Raising a lower bound for paired electrons, a few operators at a time: three Si–H σ bonds of silanol with its Si–H6 bond stretched to 2.10 Å

Silanol (H₄OSi, SMILES O[SiH3]), with its Si–H6 bond stretched from 1.46 to 2.10 Å. Bond lengths in Å: Si–H4 1.46; Si–H5 1.45. We keep 6 electrons in 6 localized RHF/cc-pVDZ orbitals, and freeze the other 20. Filled in the mean field: 1 = σ(Si–H4), 2 = σ(Si–H5), 3 = σ(Si–H6). Empty: 4 = σ*(Si–H6), 5 = σ*(Si–H4), 6 = σ*(Si–H5).

We keep only the states in which every orbital is empty or holds a pair (seniority zero), so that each orbital is a pseudospin. Let b_p remove the pair from orbital p, and n_p = b_p†b_p. Operators on different orbitals commute, b_p b_p = 0 and b_p b_p† = 1 − n_p. Then H = Σ ε_p n_p + Σ_(p<q) [V_pq n_p n_q + K_pq (b_p†b_q + b_q†b_p)], where ε is the energy of a pair, V the repulsion of two pairs and K the exchange integral. It is defined by these rounded values, in millihartree, and any others are zero.
ε1 = −3775, ε2 = −3760, ε3 = −3185, ε4 = −2770, ε5 = −2584, ε6 = −2565
V12 = 1067, V13 = 941, V14 = 1069, V15 = 1753, V16 = 1140, V23 = 926, V24 = 1067, V25 = 1140, V26 = 1772, V34 = 1436, V35 = 989, V36 = 984, V45 = 1114, V46 = 1114, V56 = 1191
K12 = 5, K13 = 6, K14 = 16, K15 = 110, K16 = 17, K23 = 6, K24 = 15, K25 = 16, K26 = 111, K34 = 116, K35 = 13, K36 = 13, K45 = 20, K46 = 20, K56 = 21

E₀ is the lowest energy of this H for 3 pairs. Leaving out states can only raise the energy, so a lower bound for this H is not one for the whole active space. ⟨H⟩ is linear in the moments, the expectation values of normal-ordered products. As H is real, we can take the state to be real, so that a product and its adjoint have the same moment. Minimizing ⟨H⟩ over all values of the moments that meet a chosen set of necessary conditions is a semidefinite program, and gives a lower bound (the moment or sum-of-squares hierarchy, or bootstrap).

The conditions that we impose are:
- Products of occupations have the moments of some probability distribution over determinants with 3 pairs. Any other moment has the box bounds ±0.5.
- The square O†O has ⟨O†O⟩ ≥ 0 for every real combination O of the operators in a chosen basis, so that their moment matrix ⟨A†B⟩ is positive semidefinite. The basis can hold products of b, b† and n on up to two orbitals. The matrix has a block for each change in the number of pairs: b (with nb), b† (with nb†), b†b (with 1, n and nn), bb and b†b†. A moment enters the program when it first appears in H or in a condition, so a larger basis can bring new unknowns. So we test a candidate on the known part of its matrix, leaving out the operators whose products with it are new moments.

This H is small enough to diagonalize, so we do that first. To make a trial state, we take the main kets of the exact lowest state, and optimize and round their amplitudes. This trial state, which we don't normalize, gives an upper bound. Its kets list the orbitals that hold a pair.
ψ = 500|1 2 3⟩ − 82|1 2 4⟩ − 41|2 3 5⟩ − 41|1 3 6⟩ + 7|2 4 5⟩ + 7|1 4 6⟩ − 4|1 3 4⟩ − 4|2 3 4⟩ − 4|1 3 5⟩ − 4|2 3 6⟩ − 3|1 2 5⟩ − 3|1 2 6⟩ + 3|3 5 6⟩
Its energy is U ≈ −7824.023, and its correlation energy, counted from its first ket, is 38. The orbitals hold 1.99, 1.99, 1.95, 0.05, 0.01 and 0.01 electrons. By the gap we mean U minus the lower bound, and by a gain or loss a rise or fall of the lower bound. We also use E₀ to judge our progress and decide when to stop.

We start with these operators in the basis:
Block b†: b1†, b2†, b3†, b4†, b5†, b6†
The bound is then −7875.3.

At each step we look for single operators or small groups that would rule out the current minimizer, and shortlist them, mainly by cheap estimates that use ψ. We try each candidate by solving again, and keep the one that raises the bound most per operator. Those that we show or work through are picked afterwards: the winner, and a sample that favours large gains and violations. Choices are made before rounding, and ties or very near ties are broken arbitrarily. Gains, losses and computed bounds follow from the rounded gaps, so a very small gain or loss shows as zero. Moments, matrix entries, weights and other diagnostics are each rounded from unrounded values, so they can disagree in the last digits, or show as zero when small. Numbers are computed in floating point unless they are called proved. Proved bounds are rounded outwards, and the windows between them come from the printed numbers, as do percentages. By the minimizer we mean the optimal moments, taken near their analytic centre if they aren't unique.

The dual solution is a certificate: it writes ⟨H⟩ as the bound plus nonnegative terms, such as weighted squares. A term's slack is its value in ψ, so the slacks add up to the gap and show where the bound, or ψ, falls short. In a tight certificate, an operator's square can therefore have a large weight only if the operator nearly annihilates ψ. A certificate's split into squares isn't unique, so squares that we quote in different places can come from different splits. In tables, O combines the new operators, and perhaps some already in the basis, so that its square has a negative average at the minimizer.

Step 1. The gap is 51.3. We try 16 candidates, and show 7.
Terms with most slack, taking at most one from each block: the square of b4† + 0.97 b5† + 0.97 b6† + 0.28 b3† + … with weight 18 has 49.
The off-diagonal moments that lower the minimizer's energy most, relative to ψ, are ⟨b5†b6⟩ = −0.5 (0.00 in ψ; coefficient 42 in ⟨H⟩, counting every term with this moment), ⟨b4†b6⟩ = −0.50 (0.00 in ψ; coefficient 40 in ⟨H⟩) and ⟨b4†b5⟩ = −0.49 (0.00 in ψ; coefficient 40 in ⟨H⟩).
add | O | ⟨O†O⟩ | in ψ | gain
b6†b5, n6 | b6†b5 + n6 | −1.0 | 0.02 | 17.4
b4, b5, b6 | b4 + b5 + b6 | −2.9 | 0.05 | 49.7
n5b4† | n5b4† + 0.4 b5† | −0.23 | 0.17 | 13.3
n6b4† | n6b4† + 0.4 b6† | −0.24 | 0.17 | 13.3
n5b6† | n5b6† + 0.4 b5† | −0.24 | 0.17 | 14.6
n5b6†, n6b5† | n5b6† + n6b5† | −1.0 | 0.02 | 17.4
n6b5† | n6b5† + 0.4 b6† | −0.24 | 0.17 | 14.6
We keep b4, b5 and b6. The new certificate has b4 in the square of b6 + b5 + 0.91 b4, with weight 18, and its cross terms with b4 supply 33 of the coefficient 40 of ⟨b4†b6⟩ in ⟨H⟩.

If a square averages to −v at the minimizer, forcing it up to zero should raise the bound by about kv²/2, where k is its stiffness. A new operator often gains more than that, since it allows other squares too. One extra solve gives the stiffness of every square: 1/k = gᵀ(∇²Φ)⁻¹g, where g is the gradient of that average with respect to the independent moments, and Φ = −μ Σ log det is the interior-point solver's barrier, summed over the blocks and scalar inequalities, at the central path's point with μ = gap/200. These estimates can be a poor guide, so we leave them out of a step's table, or its set of worked examples, if that has an estimate far above the gap.

Step 2. The gap is 1.569. We try 22 candidates, and show 10.
Terms with most slack: the square of b6 + b5 + 0.91 b4 with weight 18 has 0.79; the square of b3† + 0.74 b1† + 0.67 b2† + 0.18 b4† + … with weight 455 has 0.35.
(a) The minimizer has ⟨b4†b6⟩ = −0.013 (0.002 in ψ; coefficient 40 in ⟨H⟩), ⟨n4n6⟩ = 0.0075 (0.000 in ψ), ⟨n4⟩ = 0.028 and ⟨n6⟩ = 0.0075. For O = b4†b6 + 0.4 n4,
⟨O†O⟩ = [⟨n6⟩ − ⟨n4n6⟩] + 0.16⟨n4⟩ + 0.8⟨b4†b6⟩ = 0.0000 + 0.0045 − 0.0104 = −0.0059, against 0.012 in ψ.
Adding n4 and b4†b6 would give the enlarged matrix the lowest eigenvalue −0.0049, whose eigenvector's square has stiffness 7100, which suggests a gain of 0.085. They gain 0.060.
(b) The minimizer has ⟨b4†b6⟩ = −0.0128 (0.002 in ψ; coefficient 40 in ⟨H⟩). For O = b6 − 0.7 n4b6 + 0.4 b4,
⟨O†O⟩ = ⟨n6⟩ + 0.49⟨n4n6⟩ + 0.16⟨n4⟩ − 1.4⟨n4n6⟩ + 0.8⟨b4†b6⟩ = 0.0075 + 0.0037 + 0.0045 − 0.0105 − 0.0102 = −0.0050, against 0.012 in ψ.
Adding n4b6 would bring in the new moment ⟨n4b5†b6⟩, and give eigenvalue −0.0031 and stiffness 14000, so we expect 0.067. It gains 0.060.
(c) The minimizer has ⟨n3⟩ = 0.97, ⟨b3†b4⟩ = −0.163 and ⟨b3†b6⟩ = −0.016. For O = b4 + 0.8 b6 + 0.2 b3,
⟨O†O⟩ = ⟨n4⟩ + 0.64⟨n6⟩ + 0.04⟨n3⟩ + 1.6⟨b4†b6⟩ + 0.4⟨b3†b4⟩ + 0.32⟨b3†b6⟩ = 0.0280 + 0.0048 + 0.0388 − 0.0205 − 0.0652 − 0.0051 = −0.0192, against 0.0065 in ψ.
Adding b3 would give eigenvalue −0.016 and stiffness 10000, so we expect 1.3. It gains 0.591.
Gains from other candidates: b1 → 0.248; b2 → 0.247; n4b5 → 0.060; n2b1† → 0.013; n3b2† → 0.005; n4b5† and n5b4† → 0.066; n4b6† and n6b4† → 0.067.
We keep b3. To see why b4 and b3 go together, note that b4|1 2 4⟩ = b3|1 2 3⟩. These kets have amplitudes −82 and 500 in ψ, so they cancel in b4 + 0.16 b3. Its square averages to 0.00015 in ψ, against 0.026 for b4 alone. The new certificate has b3 in the square of b6 + b5 + 0.94 b4 + 0.18 b3, with weight 18, and its cross terms with b3 supply 6.6 of the coefficient 26 of ⟨b3†b6⟩ in ⟨H⟩.

Step 3. The gap is 0.978. We try 19 candidates, and show 7.
Terms with most slack: the square of b6 + b5 + 0.94 b4 + 0.18 b3 with weight 18 has 0.34; the square of b1† + 0.9 b2† + 0.78 b3† + 0.15 b4† + … with weight 441 has 0.20; 21⟨n1n3n6⟩ has 0.14.
Off the diagonal, the energy is lowered most by ⟨b2†b6⟩ = −0.0848 (−0.0814 in ψ; coefficient 222 in ⟨H⟩), ⟨b1†b5⟩ = −0.0846 (−0.0814 in ψ; coefficient 220 in ⟨H⟩), ⟨b5†b6⟩ = −0.007 (0.001 in ψ; coefficient 42 in ⟨H⟩) and ⟨b3†b5⟩ = −0.013 (−0.006 in ψ; coefficient 26 in ⟨H⟩).
The minimizer has ⟨b5†b6⟩ = −0.0070 (0.001 in ψ; coefficient 42 in ⟨H⟩), ⟨n2⟩ = 0.99, ⟨n5⟩ = 0.007, ⟨n6⟩ = 0.0075, ⟨b2†b5⟩ = −0.011 and ⟨b2†b6⟩ = −0.085. For O = b6 + 0.6 b5 + 0.1 b2,
⟨O†O⟩ = ⟨n6⟩ + 0.36⟨n5⟩ + 0.01⟨n2⟩ + 1.2⟨b5†b6⟩ + 0.2⟨b2†b6⟩ + 0.12⟨b2†b5⟩ = 0.0075 + 0.0025 + 0.0099 − 0.0084 − 0.0170 − 0.0013 = −0.0068, against 0.0035 in ψ.
Adding b2 would give eigenvalue −0.0054 and stiffness 73000, so we expect 1.1, except that a gain can't exceed the gap. It gains 0.268.
Other candidates:
add | lowest eigenvector of the enlarged matrix | eigenvalue −v | eigenvector's square in ψ | k | kv²/2 | gain
n5, b5†b6 | 0.9 b5†b6 + 0.5 n5 | −0.0042 | 0.0079 | 32000 | 0.28 | 0.110
b6†b5, n6, n5n6 | 0.7 b6†b5 + 0.6 n6 − 0.3 n5n6 | −0.0056 | 0.0071 | 29000 | 0.45 | 0.146
b1 | 0.8 b5 + 0.5 b6 + 0.2 b4 + 0.08 b1 + … | −0.0054 | 0.0028 | 73000 | 1.1 | 0.270
n5b6 | 0.7 b6 − 0.5 n5b6 + 0.5 b5 | −0.0027 | 0.0058 | 67000 | 0.24 | 0.110
n3b2† | n3b2† − 0.1 b3† + 0.04 b2† | −0.00036 | 0.0070 | 25000 | 0.002 | 0.005
n5b6†, n6b5† | 0.7 n5b6† + 0.7 n6b5† + … | −0.0070 | 0.0082 | 20000 | 0.49 | 0.146
We keep b1. Note that b5|2 3 5⟩ = b1|1 2 3⟩. These kets have amplitudes −41 and 500 in ψ, so they cancel in b5 + 0.082 b1. Its square averages to 0.00010 in ψ, against 0.0068 for b5 alone. The new certificate has b1 in the square of b5 + 0.23 b4 + 0.17 b6 + 0.09 b1 + …, with weight 120, and its cross terms with b1 supply 4.9 of the coefficient 32 of ⟨b1†b4⟩ in ⟨H⟩.

Step 4. The gap is 0.708. We try 17 candidates, and show 8.
Terms with most slack: the square of b1† + 0.99 b3† + 0.99 b2† + 0.18 b4† + … with weight 321 has 0.16; 21⟨n2n3n5⟩ has 0.14.
Off the diagonal, the energy is lowered most by ⟨b2†b6⟩ = −0.0837 (−0.0814 in ψ; coefficient 222 in ⟨H⟩), ⟨b1†b5⟩ = −0.0836 (−0.0814 in ψ; coefficient 220 in ⟨H⟩), ⟨b3†b6⟩ = −0.015 (−0.006 in ψ; coefficient 26 in ⟨H⟩) and ⟨b3†b5⟩ = −0.013 (−0.006 in ψ; coefficient 26 in ⟨H⟩).
The minimizer has ⟨n4n5⟩ = 0.007 (0.000 in ψ). For A = b4†b5 and B = n4,
⟨A†A⟩ = ⟨n5⟩ − ⟨n4n5⟩ = 0
⟨A†B⟩ = ⟨b4†b5⟩ = 0.0031, ⟨B†B⟩ = ⟨n4⟩ = 0.027
So O = A − 0.1B has ⟨O†O⟩ = −0.00035, against 0.0065 in ψ.
Adding n4 and b4†b5 would give eigenvalue −0.00036 and stiffness 35000, so we expect 0.002. They gain 0.005.
Other candidates:
add | eigenvector | −v | in ψ | k | kv²/2 | gain
n1, b1†b2, n2 | 0.7 b1†b2 − 0.5 n1 + 0.5 n2 | −0.0015 | 0.0058 | 44000 | 0.050 | 0.033
n1, b1†b2, n1n2 | 0.7 b1†b2 − 0.5 n1 + 0.5 n1n2 | −0.0015 | 0.0041 | 72000 | 0.081 | 0.045
n1, b2†b1, n2 | 0.7 b2†b1 + 0.5 n1 − 0.5 n2 | −0.0015 | 0.0058 | 40000 | 0.045 | 0.031
b2 | 0.7 b6 + 0.5 b4 + 0.5 b5 + 0.07 b2 + … | −0.0028 | 0.00016 | 100000 | 0.39 | 0.147
n4b5 | 0.7 b5 − 0.7 n4b5 − 0.08 b4 | −0.00018 | 0.0033 | 130000 | 0.002 | 0.005
n1b2† | n1b2† − 0.3 b1† + 0.08 b2† | −0.00063 | 0.0070 | 33000 | 0.007 | 0.010
n1b2†, n2b1† | 0.7 n1b2† − 0.7 n2b1† − 0.2 b1† + 0.2 b2† | −0.0027 | 0.0082 | 19000 | 0.069 | 0.045
We keep b2. Note that b6|1 3 6⟩ = b2|1 2 3⟩. These kets have amplitudes −41 and 500 in ψ, so they cancel in b6 + 0.082 b2. Its square averages to 0.00010 in ψ, against 0.0068 for b6 alone. The new certificate has b2 in the square of b6 + 0.16 b5 + 0.13 b4 + 0.09 b2 + …, with weight 538, and its cross terms with b2 supply 94 of the coefficient 222 of ⟨b2†b6⟩ in ⟨H⟩.

Step 5. The gap is 0.561. We try 20 candidates, and show 4.
Slack in each block or other part of the certificate, leaving out any that rounds to zero: determinants 0.42, b 0.07, b† 0.07.
Gains from some candidates: n1, b1†b2 and n1n2 → 0.042; n1b2† and n2b1† → 0.042; n2b1† → 0.011; n5b6† and n6b5† → 0.042.
A larger group can help where its members can't. So when progress is slow, we may also add many of a block's operators at once, and repeatedly drop those that the certificate needs least. Of the groups along the way that are small enough for one step (never over 14) and keep over 15% of the gain that the pruning starts with, we take the one that gains most per operator. Blocks that lack fewer than four operators are left out. A dash means that the operators added gain too little to be worth pruning, or that pruning left no such group. In block b†b the pruning starts from only 40 of the missing operators.
block | missing operators | gain from all | group left by pruning | its gain | per operator
b†b | 52 | 0.535 | b2†b6, b3†b2, b3†b6, b4†b2, b4†b6, n2n3, n2n4 | 0.090 | 0.013
b | 30 | 0.535 | n1b6, n5b6 | 0.114 | 0.057
b† | 30 | 0.534 | n2b1†, n6b1† | 0.114 | 0.057
bb | 15 | 0.000 | – | – | –
b†b† | 15 | 0.000 | – | – | –
We keep n1b6 and n5b6.

Step 6. The gap is 0.447. We try 25 candidates, and show 7.
Terms with most slack: the square of b5 + 0.28 n5b6 − 0.27 b6 + 0.08 b1 + … with weight 224 has 0.08; 11⟨n1n3n6⟩ has 0.07; the square of b1† + 0.8 b2† + 0.4 b3† + 0.09 b5† + … with weight 546 has 0.07.
The minimizer has ⟨n5b2†b6⟩ = −0.069 (0.00 in ψ; coefficient 0 in ⟨H⟩), ⟨n2n5⟩ = 0.00 and ⟨n5n6⟩ = 0.01. For O = b2b5 + b5b6,
⟨O†O⟩ = ⟨n2n5⟩ + ⟨n5n6⟩ + 2⟨n5b2†b6⟩ = 0.000 + 0.010 − 0.138 = −0.128, against 0.006 in ψ.
Adding b2b5 and b5b6 would give eigenvalue −0.066 and stiffness 77, so we expect 0.17. They gain 0.086.
Other candidates:
add | eigenvector | −v | in ψ | k | kv²/2 | gain
b1†b2, b1†b6 | 0.7 b1†b2 + 0.7 b1†b6 | −0.066 | 0.0031 | 75 | 0.16 | 0.083
n1b2 | 0.7 b6 + 0.5 b2 − 0.5 n1b2 + … | −0.046 | 0.0021 | 150 | 0.16 | 0.085
n5b2 | 0.7 n5b2 + 0.5 b6 + 0.5 n5b6 + 0.07 b2 + … | −0.10 | 0.004 | 36 | 0.18 | 0.086
n1b6† | 0.6 b2† + 0.5 b6† − 0.5 n1b6† − 0.3 b3† + … | −0.050 | 0.0022 | 270 | 0.34 | 0.088
n5b2†, n6b2†, n5b6† | 0.7 n5b6† + 0.4 n5b2† + 0.4 b2† + 0.4 n6b2† + … | −0.12 | 0.004 | 25 | 0.18 | 0.107
n5b6† | 0.7 n5b6† + 0.7 b2† − 0.2 b3† + 0.05 b6† + … | −0.073 | 0.0034 | 120 | 0.32 | 0.087
We keep n1b6†.

Step 7. The gap is 0.359. We try 19 candidates, and show 9.
Slack by part: determinants 0.241, b 0.018, b† 0.100.
The minimizer has ⟨n3n5⟩ = 0 (0.007 in ψ), ⟨n5n6⟩ = 0.0001 and ⟨n5b3†b6⟩ = 0.0007. For O = n5b3 − n5b6,
⟨O†O⟩ = ⟨n3n5⟩ + ⟨n5n6⟩ − 2⟨n5b3†b6⟩ = 0.00000 + 0.00010 − 0.00140 = −0.00130, against 0.0066 in ψ.
Adding n5b3 would bring in 4 new moments, and give eigenvalue −0.00075 and stiffness 760, so we expect less than 0.001. It gains 0.000.
Other candidates:
add | eigenvector | −v | in ψ | k | kv²/2 | gain
b4†b6, n1n4, n4n6 | b4†b6 − 0.2 n1n4 + 0.2 n4n6 | −0.00052 | 0.0065 | 61000 | 0.008 | 0.006
b5†b6, n1n5 | n1n5 − 0.1 b5†b6 | −0.00011 | 0.000034 | 8500000 | 0.051 | 0.052
n1b5 | 0.9 n1b5 + 0.4 b5 − 0.09 n1b6 − 0.07 b6 + … | −0.00016 | 0.000061 | 3000000 | 0.038 | 0.054
n4b5 | 0.7 b5 − 0.7 n4b5 − 0.07 b4 − 0.04 n5b6 | −0.00014 | 0.0033 | 22000 | <0.001 | 0.001
n5b2 | n5b6 + 0.1 b6 + 0.1 n5b2 + … | −0.000015 | 0.0000089 | 700000 | <0.001 | 0.000
n5b2† | 0.9 n5b2† + 0.4 b2† + 0.04 b6† + … | −0.000076 | 0.000046 | 1700000 | 0.005 | 0.005
n5b6† | 0.7 b3† − 0.4 n5b6† − 0.4 n1b6† + 0.4 b6† + … | −0.00049 | 0.000070 | 2500 | <0.001 | 0.001
b1b5, b1b6 | b1b5 − 0.1 b1b6 | −0.00011 | 0.000033 | 8300000 | 0.050 | 0.052
We keep n1b5. The new certificate has n1b5 in the square of n1b5 − 0.64 b6 + 0.54 n1b6 + 0.47 n5b6 + …, with weight 704.

Step 8. The gap is 0.305. We try 22 candidates, and show 6.
The minimizer has ⟨b3†b5⟩ = −0.012 (−0.006 in ψ; coefficient 26 in ⟨H⟩) and ⟨n1b3†b5⟩ = −0.001 (−0.006 in ψ; coefficient 0 in ⟨H⟩). For A = b3†, B = b5†, C = n1b5† and D = b4†,
⟨A†A⟩ = 1 − ⟨n3⟩ = 0.026
⟨A†B⟩ = ⟨b3†b5⟩ = −0.0119, ⟨B†B⟩ = 1 − ⟨n5⟩ = 0.993
⟨A†C⟩ = ⟨n1b3†b5⟩ = −0.0009, ⟨B†C⟩ = ⟨n1⟩ − ⟨n1n5⟩ = 0.993, ⟨C†C⟩ = ⟨n1⟩ − ⟨n1n5⟩ = 0.993
⟨A†D⟩ = ⟨b3†b4⟩ = −0.160, ⟨B†D⟩ = ⟨b4†b5⟩ = 0.003, ⟨C†D⟩ = ⟨n1b4†b5⟩ = 0.000, ⟨D†D⟩ = 1 − ⟨n4⟩ = 0.97
So O = A + 0.7B − 0.7C + 0.2D has ⟨O†O⟩ = −0.014, against 0.0014 in ψ.
Adding n1b5† would give eigenvalue −0.0073 and stiffness 5900, so we expect 0.16. It gains 0.078.
Other candidates:
add | eigenvector | −v | in ψ | k | kv²/2 | gain
n1b3 | 0.7 b5 + 0.5 b3 − 0.5 n1b3 + 0.06 b1 + … | −0.0075 | 0.0017 | 5400 | 0.15 | 0.068
n5b1 | 0.7 n5b1 − 0.4 b6 + 0.4 n1b6 − 0.4 n5b6 + … | −0.000041 | 0.00013 | 12000 | <0.001 | 0.000
n5b3 | 0.7 n5b3 − 0.7 n5b6 − 0.1 b6 + 0.05 n1b5 + … | −0.0017 | 0.0037 | 270 | <0.001 | 0.001
n1b3† | b1† − 0.2 n1b3† + 0.1 b3† + 0.08 b5† + … | −0.00033 | 0.00018 | 1000000 | 0.054 | 0.091
b1†b3†, b1†b5† | 0.8 b1†b5† + 0.6 b1†b3† | −0.0079 | 0.00004 | 2800 | 0.087 | 0.062
We keep n1b3†.

Step 9. The gap is 0.214. We try 17 candidates, and show 8.
Slack by part: determinants 0.135, b 0.039, b† 0.040.
add | eigenvector | −v | in ψ | k | kv²/2 | gain
n2, b2†b3, n2n3 | b2†b3 − 0.1 n2 + 0.1 n2n3 | −0.00035 | 0.0064 | 99000 | 0.006 | 0.004
n1b3 | 0.8 b4 + 0.5 b3 − 0.3 n1b3 + … | −0.0014 | 0.00075 | 48 | <0.001 | 0.001
n4b6 | 0.8 n4b6 − 0.5 b6 − 0.3 n1b6 + 0.08 b4 + … | −0.00015 | 0.0043 | 240000 | 0.003 | 0.003
n5b1 | 0.7 n5b1 − 0.6 n5b6 − 0.3 b6 + 0.3 n1b6 + … | −0.00044 | 0.00013 | 22000 | 0.002 | 0.000
n1b2† | 0.8 n1b2† + 0.5 b2† − 0.3 b1† + 0.06 n1b6† + … | −0.000089 | 0.000048 | 1800000 | 0.007 | 0.013
n3b2† | n3b2† − 0.08 b3† + 0.03 b2† − 0.03 n1b3† | −0.00026 | 0.0069 | 89000 | 0.003 | 0.003
b1b5, b5b6 | 0.7 b5b6 − 0.7 b1b5 | −0.00035 | 0.00011 | 34000 | 0.002 | 0.000
b1†b2†, b1†b5† | 0.7 b1†b2† + 0.7 b1†b5† | −0.00041 | 0.000032 | 91000 | 0.008 | 0.005
We keep n1b2†. Note that n1b2†|1 3 6⟩ = n1b6†|1 2 3⟩. These kets have amplitudes −41 and 500 in ψ, so they cancel in n1b2† + 0.082 n1b6†. Its square averages to 0.00012 in ψ, against 0.0068 for n1b2† alone. The new certificate has n1b2† in the square of n1b2† − 0.45 b2† − 0.11 b1† + 0.09 n1b6† + …, with weight 1424.

Step 10. The gap is 0.201. We try 35 candidates, and show 6.
Terms with most slack: 11⟨n1n3n6⟩ has 0.07; 527⟨n1n3n4⟩ has 0.032.
Gains from some candidates: b4†b6, n1n4 and n4n6 → 0.004; n1b3 → 0.001; n1b4, n4b6 and n6b4 → 0.005; n4b6 → 0.002; n1b4† → 0.001; n3b2† → 0.003.
We again add many operators at once and prune them. In block b†b the pruning starts from only 40 of the missing operators.
block | missing operators | gain from all | group left by pruning | its gain | per operator
b†b | 52 | 0.175 | b2†b4, b4†b2, b4†b6, b6†b4 | 0.069 | 0.017
b | 27 | 0.175 | – | – | –
b† | 27 | 0.174 | n1b4†, n1b5†, n6b1†, n2b3†, n2b4†, n2b5†, n6b3†, n6b4†, n6b5† | 0.128 | 0.014
bb | 15 | 0.001 | – | – | –
b†b† | 15 | 0.001 | – | – | –
We keep b2†b4, b4†b2, b4†b6 and b6†b4.

Step 11. The gap is 0.132. We try 37 candidates, and show 10.
Slack by part: determinants 0.056, b†b 0.004, b 0.023, b† 0.049.
Terms with most slack: 510⟨n1n3n4⟩ has 0.031; the square of n1b2† + 0.71 b1† + 0.49 b3† + 0.22 b2† + … with weight 402 has 0.026.
(a) The minimizer has ⟨n4n6⟩ = 0.0007 (0.0002 in ψ) and ⟨n1b4†b6⟩ = 0.0026 (0.0016 in ψ; coefficient 0 in ⟨H⟩). For A = b4†b6, B = n1n4 and C = b4†b2,
⟨A†A⟩ = ⟨n6⟩ − ⟨n4n6⟩ = 0.00625
⟨A†B⟩ = ⟨n1b4†b6⟩ = 0.00256, ⟨B†B⟩ = ⟨n1n4⟩ = 0.023
⟨A†C⟩ = ⟨b2†b6⟩ − ⟨n4b2†b6⟩ = −0.07777, ⟨B†C⟩ = ⟨n1b2†b4⟩ = −0.0106, ⟨C†C⟩ = ⟨n2⟩ − ⟨n2n4⟩ = 0.967
So O = A − 0.1B + 0.08C has ⟨O†O⟩ = −0.00012, against 0.00017 in ψ.
Adding n1n4 would give eigenvalue −0.00013 and stiffness 660000, so we expect 0.006. It gains 0.002.
(b) The minimizer has ⟨n4n6⟩ = 0.00071 (0.0002 in ψ), ⟨b2†b6⟩ = −0.08230 (−0.0814 in ψ; coefficient 222 in ⟨H⟩), ⟨b4†b6⟩ = 0.00263 (0.0016 in ψ; coefficient 40 in ⟨H⟩), ⟨n2⟩ = 0.993, ⟨n4⟩ = 0.027, ⟨n6⟩ = 0.00697, ⟨b2†b4⟩ = −0.013 and ⟨n4b2†b6⟩ = −0.0045. For O = b6 − 0.4 n4b6 + 0.08 b2 − 0.06 b4,
⟨O†O⟩ = ⟨n6⟩ + 0.16⟨n4n6⟩ + 0.0064⟨n2⟩ + 0.0036⟨n4⟩ − 0.8⟨n4n6⟩ + 0.16⟨b2†b6⟩ − 0.12⟨b4†b6⟩ − 0.064⟨n4b2†b6⟩ − 0.0096⟨b2†b4⟩ = 0.013536 (diagonal) − 0.013639 (cross terms) = −0.000103, against 0.00010 in ψ.
Adding n4b6 would bring in 4 new moments, and give eigenvalue −0.00017 and stiffness 430000, so we expect 0.006. It gains 0.003.
Gains from other candidates: the constant → 0.003; the constant and n1 → 0.003; n1 → 0.002; n4 → 0.002; n1b3 → 0.001; n1b4† → 0.001; n1b4†, n3b4† and n4b3† → 0.001; b1†b4† and b1†b5† → 0.000.
We keep n4b6.

Step 12. The gap is 0.129. We try 27 candidates, and show 9.
add | eigenvector | −v | in ψ | k | kv²/2 | gain
n1 | b2†b4 + 0.1 b6†b4 − 0.07 b4†b6 + 0.01 n1 + … | −0.00010 | 0.000093 | 170000 | 0.001 | 0.001
b3†b6, n3n4 | 0.7 n3n4 − 0.7 b3†b6 | −0.00088 | 0.00027 | 17000 | 0.007 | 0.002
n1b3 | 0.7 b4 + 0.6 b3 − 0.5 n1b3 + … | −0.017 | 0.0015 | 22 | 0.003 | 0.001
n3b6 | 0.7 b6 − 0.5 n3b6 − 0.4 n4b6 − 0.2 n1b6 + … | −0.000021 | 0.0000093 | 74000000 | 0.016 | 0.030
n4b2 | 0.8 n4b6 + 0.6 b6 + 0.1 n4b2 + 0.05 b2 + … | −0.00015 | 0.00020 | 45000 | 0.001 | 0.001
n4b3 | 0.8 n4b3 − 0.6 n4b6 + 0.2 b4 − 0.1 b6 + … | −0.00091 | 0.00033 | 14000 | 0.006 | 0.002
n5b3 | n5b6 − 0.07 n5b3 − 0.07 n1b5 + … | −0.0000026 | 0.000071 | 100000 | <0.001 | 0.000
n1b4† | 0.7 b3† + 0.6 b4† − 0.5 n1b4† − 0.07 n1b3† + … | −0.017 | 0.0014 | 21 | 0.003 | 0.002
n4b3† | 0.8 b3† − 0.6 n4b3† + 0.03 b4† + … | −0.000060 | 0.000036 | 10000000 | 0.018 | 0.014
We keep n3b6.

With 18 operators added, the bound is −7824.122 and the gap is 0.099. We stop here, because little is left to gain in this way.

Gains from completing one block: b†b → 0.073; b → 0.073; b† → 0.072; bb → 0.004; b†b† → 0.006.
Putting every allowed operator into the basis would leave a gap of 0.026.

To see which of the first 11 choices still matter, we take each out of the final basis in turn:
operators | gain when added | loss if removed now
b4, b5, b6 | 49.7 | 31.0
b3 | 0.591 | 0.439
b1 | 0.270 | 0.141
b2 | 0.147 | 0.178
n1b6, n5b6 | 0.114 | 0.034
n1b6† | 0.088 | 0.072
n1b5 | 0.054 | 0.121
n1b3† | 0.091 | 0.110
n1b2† | 0.013 | 0.010
b2†b4, b4†b2, b4†b6, b6†b4 | 0.069 | 0.035
n4b6 | 0.003 | 0.033

For a proof in whole numbers, we take the conditions that we chose, and leave out operators or split blocks wherever that loses little. We then search for whole numbers near their sum-of-squares certificate for 20⟨H⟩, by lattice reduction and simulated annealing. Each Gram matrix Z below is given by its lower triangle. It is positive semidefinite, since in Gaussian elimination every pivot is positive, and so Σ Z_AB ⟨A†B⟩ ≥ 0.

b2†b4: 283
b6†b4: 23 2
Pivots: 283, 0.13

b6: 42958
n1b5: −2543 17089
n3b6: −21889 0 13967
n4b6: −20987 0 13143 12472
n5b6: −15843 7326 8686 8217 9504
n1b6: −14093 2516 7953 7544 6493 5428
b4: 375 0 0 515 0 −4 4799
b5: 416 −458 0 0 360 0 368 1412
b3: 236 123 −87 0 0 −37 796 71 134
b2: 579 111 0 −23 0 −43 77 49 18 47
b1: 122 −77 0 0 0 −18 66 124 12 10 12
Pivots: 42958, 16938, 2714, 86, 803, 230, 1469, 859, 0.03, 0.02, 0.01

n1b2†: 36072
b1†: −3074 24986
b2†: −16044 3164 16429
b3†: 1178 1493 102 9208
n1b6†: 3322 173 −1581 145 318
b4†: 0 254 223 1524 4 255
n1b3†: −2163 −1385 985 −92 −229 0 244
b5†: −111 2076 271 189 27 32 −123 174
b6†: −1698 45 1641 24 −173 25 121 4 169
Pivots: 36072, 24724, 9162, 9038, 1.6, 0.13, 0.79, 0.03, 0.0009

Subtract the averages of all these from 20⟨H⟩. For example, these coefficients of 20⟨H⟩ split as follows:
⟨b1†b4⟩: 640 = 132 (b) + 508 (b†)
⟨b1†b5⟩: 4400 = 248 (b) + 4152 (b†)
⟨b1†b6⟩: 680 = 244 (b) + 436 (b†)
⟨b2†b4⟩: 600 = 154 (b) + 446 (b†)
⟨b2†b5⟩: 640 = 98 (b) + 542 (b†)
⟨b2†b6⟩: 4440 = 1158 (b) + 3282 (b†)
⟨b3†b4⟩: 4640 = 1592 (b) + 3048 (b†)
⟨b3†b5⟩: 520 = 142 (b) + 378 (b†)
The part of the remainder that has only occupations is −51221 − 54542⟨n1⟩ − 58818⟨n2⟩ − 54626⟨n3⟩ − 60229⟨n4⟩ − 52918⟨n5⟩ − 94089⟨n6⟩ + 25324⟨n1n2⟩ + 18880⟨n1n3⟩ + 21380⟨n1n4⟩ + 18887⟨n1n5⟩ + 45530⟨n1n6⟩ + 18520⟨n2n3⟩ + 21623⟨n2n4⟩ + 22800⟨n2n5⟩ + 35440⟨n2n6⟩ + 28720⟨n3n4⟩ + 19780⟨n3n5⟩ + 49491⟨n3n6⟩ + 22280⟨n4n5⟩ + 51784⟨n4n6⟩ + 46002⟨n5n6⟩ − 15906⟨n1n3n6⟩ − 15088⟨n1n4n6⟩ − 12986⟨n1n5n6⟩ − 26286⟨n3n4n6⟩ − 17372⟨n3n5n6⟩ − 16434⟨n4n5n6⟩.
Its lowest values on determinants are −156483 on n1n2n3, −156483 on n1n2n4, −156483 on n1n3n6, −156483 on n2n3n5, −156483 on n2n4n5 and −156475 on n1n4n6.
Every other moment cancels.
So E₀ ≥ −156483/20. The computed bound was −7824.122, so this shorter proof gives up 0.028.

With the trial state, we have proved −7824.150 ≤ E₀ ≤ −7824.022, a window of 0.128, or 0.34% of ψ's correlation energy. Our earlier diagonalization gave E₀ ≈ −7824.049, so the lower bound is off by 0.101 and the upper by 0.027.